Three lower bounds compared for a cubic potential on the half-line

(a) A particle on the half-line x > 0, with ψ(0) = 0, has H = −d²/dx² + V with V = 4x³ − 2x² − x/4 (ħ²/2m = 1). E₀ is its lowest energy. Bound E₀ by a solvable potential, by a factorization and by Temple's inequality.
(b) As in (a), with V = 4x³ − 2x² − x.

Bounds are rounded outwards (lower ones down, upper ones up), and energy variances are rounded up. Gaps, percentages and ratios of misses come from the rounded numbers as printed.

(a) Writing ψ = xf(x) makes f a radial function in 3 dimensions, with ∇²f = f″ + 2f′/x and weight x².

The harmonic potential V₀ = 25x²/9 has levels eₙ = (5/3)(4n + 3). Since
  V − V₀ + 5/4 = 4x³ − 43x²/9 − x/4 + 5/4 = 4x(x − 5/6)² + (17/9)(x − 109/136)² + 359/9792 ≥ 0
min–max gives E₀ ≥ 5 − 5/4 = 15/4.

For real W(x), integrating ‖f′ + Wf‖² by parts gives H = A†A + U, with A = d/dx + W and U = V + div W − W², where div W = W′ + 2W/x (it is enough to treat f that vanish near x = 0). As A†A ≥ 0, E₀ ≥ inf U, and a number lies under U if the difference can be written with no negative term. With W = kx + b + a/x, U = 4x³ − (k² + 2)x² − (2bk + 1/4)x − 2ak − b² + 3k + (2b − 2ab)/x + (a − a²)/x², and inf U is largest near a = 0.159, b = −0.640 and k = 2.40. For W = 5x/2 − 3/4 + 5/(24x),
  div W = 15/2 − 3/(2x) + 5/(24x²) and W² = 25x²/4 − 15x/4 + 77/48 − 5/(16x) + 25/(576x²)
  U = 4x³ − 33x²/4 + 7x/2 + 283/48 − 19/(16x) + 95/(576x²)
  x²(U − 65/16) = 4x⁵ − 33x⁴/4 + 7x³/2 + 11x²/6 − 19x/16 + 95/576 = (x − 1/4)²[4x(x − 1)² + (7/4)(x − 31/28)² + 3685/55776] + (25/332)(x − 143/240)² ≥ 0
so E₀ ≥ 65/16 > 4.06.

Let E₁ be the next level. The harmonic potential V₀ = 4x² has levels eₙ = 2(4n + 3). Since
  V − V₀ + 7/3 = 4x³ − 6x² − x/4 + 7/3 = 4x(x − 1)² + 2(x − 17/16)² + 29/384 ≥ 0
min–max gives E₁ ≥ 14 − 7/3 = 35/3. If E₁ ≥ ρ, then (H − E₀)(H − ρ) ≥ 0, so a state of mean energy η < ρ and variance σ² gives Temple's bounds η − σ²/(ρ − η) ≤ E₀ ≤ η.

For f = (1 + 3x)φ with φ = e^(−3x), (H − 5)f = (12x⁴ − 2x³ − 11x²/4 − 169x/4 + 22)φ. Averaging over the normalized φ², ⟨xⁿ⁺¹⟩/⟨xⁿ⟩ = (n + 3)/6, so ⟨x⟩ = 1/2, ⟨x²⟩ = 1/3, ⟨x³⟩ = 5/18, ⟨x⁴⟩ = 5/18, ⟨x⁵⟩ = 35/108, ⟨x⁶⟩ = 35/81, ⟨x⁷⟩ = 35/54 and ⟨x⁸⟩ = 175/162. Then
  ‖f‖² = ⟨9x² + 6x + 1⟩ = 3 + 3 + 1 = 7
  (f, (H − 5)f) = ⟨36x⁵ + 6x⁴ − 41x³/4 − 259x²/2 + 95x/4 + 22⟩ = 35/3 + 5/3 − 205/72 − 259/6 + 95/8 + 22 = 43/36
  ‖(H − 5)f‖² = ⟨144x⁸ − 48x⁷ − 62x⁶ − 1003x⁵ + 11273x⁴/16 + 1155x³/8 + 26625x²/16 − 1859x + 484⟩ = 1400/9 − 280/9 − 2170/81 − 35105/108 + 56365/288 + 1925/48 + 8875/16 − 1859/2 + 484 = 304849/2592
so η = 5 + (43/36)/7 = 1303/252 and σ² = (304849/2592)/7 − (43/252)² < 16.8. Thus E₀ ≥ 1303/252 − 16.8/(35/3 − 1303/252) > 2.58.

So 4.06 ≤ E₀ ≤ 5.18, a gap of 24% of the zero-point energy (4.62). Numerically (uncertified) E₀ ≈ 4.452. On the same scale the lower bounds 3.75, 4.06 and 2.58 miss it by 15%, 8.5% and 41%, and the upper by 16%. Here the factorization comes 0.702/0.392 ≈ 1.8 times closer than the solvable potential.

(b) The harmonic potential V₀ = 25x²/9 has levels eₙ = (5/3)(4n + 3). Since
  V − V₀ + 15/8 = 4x³ − 43x²/9 − x + 15/8 = (x − 7/8)²(4x + 15/8) + (25/72)(x − 9/8)² ≥ 0
min–max gives E₀ ≥ 5 − 15/8 = 25/8.

With W = kx + b + a/x, U = 4x³ − (k² + 2)x² − (2bk + 1)x − 2ak − b² + 3k + (2b − 2ab)/x + (a − a²)/x², and inf U is largest near a = 0.189, b = −0.756 and k = 2.41. For W = 7x/3 − 2/3 + 1/(6x),
  div W = 7 − 4/(3x) + 1/(6x²) and W² = 49x²/9 − 28x/9 + 11/9 − 2/(9x) + 1/(36x²)
  U = 4x³ − 67x²/9 + 19x/9 + 52/9 − 10/(9x) + 5/(36x²)
  x²(U − 31/9) = 4x⁵ − 67x⁴/9 + 19x³/9 + 7x²/3 − 10x/9 + 5/36 = (x − 1)²[(x − 1/4)²(4x + 20/9) + 11x²/36 + x/36] + x⁴/36 ≥ 0
so E₀ ≥ 31/9 > 3.44.

The harmonic potential V₀ = 4x² has levels eₙ = 2(4n + 3). Since
  V − V₀ + 25/8 = 4x³ − 6x² − x + 25/8 = 4x(x − 1)² + 2(x − 5/4)² ≥ 0
min–max gives E₁ ≥ 14 − 25/8 = 87/8.

For f = (1 + 3x)φ with φ = e^(−3x), (H − 5)f = (12x⁴ − 2x³ − 5x² − 43x + 22)φ. Averaging over the normalized φ², ⟨xⁿ⁺¹⟩/⟨xⁿ⟩ = (n + 3)/6, so ⟨x⟩ = 1/2, ⟨x²⟩ = 1/3, ⟨x³⟩ = 5/18, ⟨x⁴⟩ = 5/18, ⟨x⁵⟩ = 35/108, ⟨x⁶⟩ = 35/81, ⟨x⁷⟩ = 35/54 and ⟨x⁸⟩ = 175/162. Then
  ‖f‖² = ⟨9x² + 6x + 1⟩ = 3 + 3 + 1 = 7
  (f, (H − 5)f) = ⟨36x⁵ + 6x⁴ − 17x³ − 134x² + 23x + 22⟩ = 35/3 + 5/3 − 85/18 − 134/3 + 23/2 + 22 = −23/9
  ‖(H − 5)f‖² = ⟨144x⁸ − 48x⁷ − 116x⁶ − 1012x⁵ + 725x⁴ + 342x³ + 1629x² − 1892x + 484⟩ = 1400/9 − 280/9 − 4060/81 − 8855/27 + 3625/18 + 95 + 543 − 946 + 484 = 20047/162
so η = 5 + (−23/9)/7 = 292/63 and σ² = (20047/162)/7 − (23/63)² < 17.6. Thus E₀ ≥ 292/63 − 17.6/(87/8 − 292/63) > 1.81.

So 3.44 ≤ E₀ ≤ 4.64, a gap of 28% of the zero-point energy (4.34). Numerically (uncertified) E₀ ≈ 3.844. On the same scale the lower bounds 3.12, 3.44 and 1.81 miss it by 17%, 9.3% and 47%, and the upper by 18%. Here the factorization comes 0.724/0.404 ≈ 1.8 times closer than the solvable potential.